Weighted clusters for the spin-1/2 Heisenberg model on a five-coordinated hexagonal net, J = (1, 0.3, 0.8)

Spins 1/2 sit on an infinite five-coordinated hexagonal net. Its 3D cell has six sites (A1 to A6), and A3(1,0,1) is A3 shifted by (1,0,1) cells. Each cell's 15 bonds form three symmetry classes:
class 1, J₁ = 1: A1–A3(1,0,1), A1–A6(1,0,−1), A2–A4(0,0,−1), A2–A5(0,0,1), A3–A6, A4–A5 (making chains)
class 2, J₂ = 0.3: A1–A2, A3–A5, A4–A6(0,−1,0) (making dimers)
class 3, J₃ = 0.8: A1–A4, A1–A5(1,0,0), A2–A3, A2–A6(1,0,0), A3–A4(0,1,−1), A5–A6(0,−1,−1) (making chains)
H = Σ J Sᵢ·Sⱼ counts each bond once, with ħ = 1. Bound the ground-state energy per site, e.

Bounds are rounded outwards (lower ones down, upper ones up). Unless stated otherwise, gaps and percentages come from the printed numbers.

Let c₁, c₂, c₃ be the means of ⟨S·S⟩ over each class. Then e = c₁ + 0.15 c₂ + 0.8 c₃. Adding angular momenta shows 2c₁ + c₂ ≥ −5/4 on a three-arm star (A1, A2, A3(1,0,1), A6(1,0,−1)), 2c₁ + 2c₃ ≥ −3/2 on a four-arm star (A1, A4, A5(1,0,0), A3(1,0,1), A6(1,0,−1)) and 2c₁ + c₂ + c₃ ≥ −3/2 on a four-arm star (A1, A2, A4, A3(1,0,1), A6(1,0,−1)). Multiplying by 0.05, 0.35 and 0.1 and summing gives e ≥ −0.7375.

Any state bounds e from above. These repeat a unit along the given cell vectors, perhaps with commuting or disjoint gates on top, so that interval arithmetic can evaluate them on the infinite lattice.
optimized unit | repeated by | e ≤
24 unentangled spins | (1,2,0) (1,0,1) (0,0,2) | −0.3328
24 spins with 60 commuting gates exp(−iθSᶻSᶻ), one a bond, in local axes | (1,2,0) (1,0,1) (0,0,2) | −0.4515
two 12-site clusters | (1,1,−2) (1,0,0) (0,1,2) | −0.4434
two 12-site clusters joined by four 4-site, two 3-site and one 2-site gate | (1,1,−2) (1,0,0) (0,1,2) | −0.4728

For Anderson's cluster bound, spread one cell's total couplings, 6 for c₁, 0.9 for c₂ and 4.8 for c₃, over the matching terms in a cluster, to make an operator W. Averaged over its symmetry copies, ⟨W⟩ = 6e in the ground state, so e ≥ λ/6 for its lowest eigenvalue λ. The weights can be tuned, and other terms added with weights that cancel over equivalent places, since neither changes that average. These are six of 48 clusters tried with tuned weights, each the best trade-off of bound and simplicity in its size range, except III, picked as a weaker contrast:
I, A1 with its five neighbours: A1, A2, A6(1,0,−1), A3(1,0,1), A4, A5(1,0,0)
II, A1 with its five neighbours and two further sites: A1, A2, A6(1,0,−1), A3(1,0,1), A4, A5(1,0,0), A2(0,0,1), A6(1,0,1)
III, a hexagon with four of its 18 neighbours: A1, A2, A6(1,0,0), A1(0,0,1), A2(0,0,1), A4, A5(0,0,1), A3(1,0,1), A4(0,0,1), A6(1,0,1)
IV, a class-3 bond with its eight neighbours and one further site: A1, A4, A2, A5, A2(0,0,1), A6(0,−1,0), A3(1,0,1), A3(0,−1,1), A5(1,0,0), A6(1,0,−1), A6(1,0,1)
V, a class-3 bond with its eight neighbours and three further sites: A1, A4, A2, A5, A2(0,0,1), A6(0,−1,0), A3(1,0,1), A3(0,−1,1), A5(1,0,0), A6(1,0,−1), A5(0,0,1), A2(0,0,−1), A6(1,0,1)
VI, a class-3 bond with its eight neighbours and four further sites: A1, A4, A2, A5, A2(0,0,1), A6(0,−1,0), A3(1,0,1), A3(0,−1,1), A5(1,0,0), A6(1,0,−1), A5(0,0,1), A2(0,0,−1), A3(0,0,1), A6(1,0,1)

The table has certified lower bounds on e, with the number of free weights in brackets. The gap is from a row's best bound to the best trial state's energy, relative to that energy's magnitude, 0.4728.
cluster | sites | bonds by class | equal weights | tuned weights | added pair terms | added four-site terms | gap | seconds
I | 6 | 2+1+2 | −0.7057 | −0.7057 (2) | none free | none free | 49% | 0.1
II | 8 | 4+1+3 | −0.7234 | −0.6628 (5) | −0.6010 (9) | none free | 27% | 0.2
III | 10 | 6+2+4 | −0.7331 | −0.7200 (4) | −0.7040 (9) | −0.7039 (15) | 49% | 0.4
IV | 11 | 5+2+4 | −0.6970 | −0.6568 (8) | −0.5894 (24) | not run | 25% | 0.9
V | 13 | 7+2+6 | −0.7331 | −0.6369 (12) | −0.5795 (39) | not run | 23% | 8
VI | 14 | 7+3+7 | −0.7368 | −0.6314 (14) | −0.5762 (49) | not run | 22% | 16
On VI, tuned weights close 40% of the gap from −0.7368 and added pair terms 21%. The 8 sites of II beat the 10 of III by 0.1029.

Number the sites of VI from 1 to 14. Each row's terms share its weight evenly.
for | terms | equal weight | mean in a ground state of that W | tuned weight
c₁ | 1–7 | 6/7 | −0.256 | 1.26
c₁ | 1–10 | 6/7 | −0.401 | 1.14
c₁ | 2–4 | 6/7 | −0.299 | 1.209
c₁ | 2–5 | 6/7 | −0.258 | 1.248
c₁ | 3–11 | 6/7 | −0.571 | 0.085
c₁ | 4–12 | 6/7 | −0.538 | 0.492
c₁ | 7–14 | 6/7 | −0.626 | 0.566
c₂ | 1–3 | 0.3 | −0.110 | 0.39
c₂ | 2–6 | 0.3 | −0.119 | 0.436
c₂ | 11–13 | 0.3 | −0.035 | 0.074
c₃ | 1–2 | 24/35 | −0.031 | 2.134
c₃ | 1–9 | 24/35 | −0.479 | 0.687
c₃ | 2–8 | 24/35 | −0.553 | 0.616
c₃ | 5–13 | 24/35 | −0.613 | 0.182
c₃ | 5–14 | 24/35 | −0.215 | 0.577
c₃ | 6–11 | 24/35 | −0.408 | 0.122
c₃ | 10–12 | 24/35 | −0.345 | 0.482
Equal weights let c₃ be −0.613 on 5–13 but −0.031 on the equivalent 1–2. Tuning gives these two terms the weights 0.18 and 2.1, and both means become −0.295 in a mixture of the tuned W's lowest states. For total Sᶻ = 0, 1, 2, 3, 4, W's lowest levels are −3.7885, −3.7882, −3.7342, −3.5584, −3.2212, and no other sector goes below the least of them. With these rounded weights, interval Cholesky factorization proves W ≥ −3.7886, so e ≥ −0.6315. The table's −0.6314 comes from a separate certificate, with the weights tuned to seven decimals.

That optimum still tells apart operators that the lattice makes equivalent. Added terms equalize the sets (a), (b) and (c) in turn, each the best of up to four tried, using nine of the 35 further free weights.
set | added terms | mean just before its turn | weight
(a) | S·S on 1–5 | 0.102 | 0.61
(a) | S·S on 1–12 | 0.060 | −0.26
(a) | S·S on 4–13 | −0.195 | −0.6
(a) | S·S on 7–9 | 0.187 | 0.25
(b) | S·S on 2–3 | 0.073 | 0.12
(b) | S·S on 2–11 | 0.036 | −0.13
(b) | S·S on 3–4 | −0.004 | 0.02
(b) | S·S on 5–11 | −0.032 | −0.22
(b) | S·S on 6–8 | 0.212 | 0.21
(c) | S·S on 2–7 | 0.080 | 0.18
(c) | S·S on 4–10 | −0.015 | −0.69
(c) | S·S on 5–8 | 0.182 | 0.51
The 17 earlier weights are now 0.73, 0.74, 1.99, 2.23, 0.02, 0.19, 0.1, 0.23, 0.67, 0, 2.38, 0.49, 1.35, 0.41, 0.14, 0.06, −0.03. With this rounding, W ≥ −3.5771, so e ≥ −0.5962, a gain of 0.0353. With unrounded weights, the three steps bring 52.4%, 19.4% and 28.2% of the gain. The table's −0.5762 comes from a separate certificate, with all 49 free weights tuned to seven decimals.

The best lower bound is the table's entry for VI with added pair terms, whose certificate isn't printed. So −0.5762 ≤ e ≤ −0.4728, which is 0.1400 to 0.2434 below the unentangled state's −0.3328. Diagonalizing 18 sites with periods (1,1,−1) (1,0,1) (0,1,1) gives an uncertified −0.5081.
uncertified mean | optimum of cluster VI | best trial state | difference × coefficient in e
c₁ | −0.3676 | −0.3721 | −0.0045
c₂ | −0.1272 | −0.0422 | 0.0128
c₃ | −0.2368 | −0.1179 | 0.0951
The last column adds up to 0.1034, which is cluster VI's gap.

Retuning cluster V, without added terms, at other values of J₃ gives these bounds, beside its uncertified means:
J₃ | e ≥ | c₁ | c₂ | c₃
0.2 | −0.5223 | −0.48 | −0.19 | −0.08
0.4 | −0.5448 | −0.45 | −0.20 | −0.15
0.6 | −0.5827 | −0.41 | −0.21 | −0.23
1 | −0.7048 | −0.31 | −0.20 | −0.37
1.2 | −0.7816 | −0.27 | −0.18 | −0.40
1.6 | −0.9504 | −0.23 | −0.15 | −0.44
Used as a trial state at another J₃, the original ground state has energy e + (c₃)(J₃ − 0.8), which can't be below that row's bound. Since e ≤ −0.4728, J₃ = 1.6 gives c₃ ≥ (−0.9504 + 0.4728)/0.8 ≥ −0.597 and J₃ = 0.2 gives c₃ ≤ (−0.5223 + 0.4728)/(−0.6) ≤ 0.083.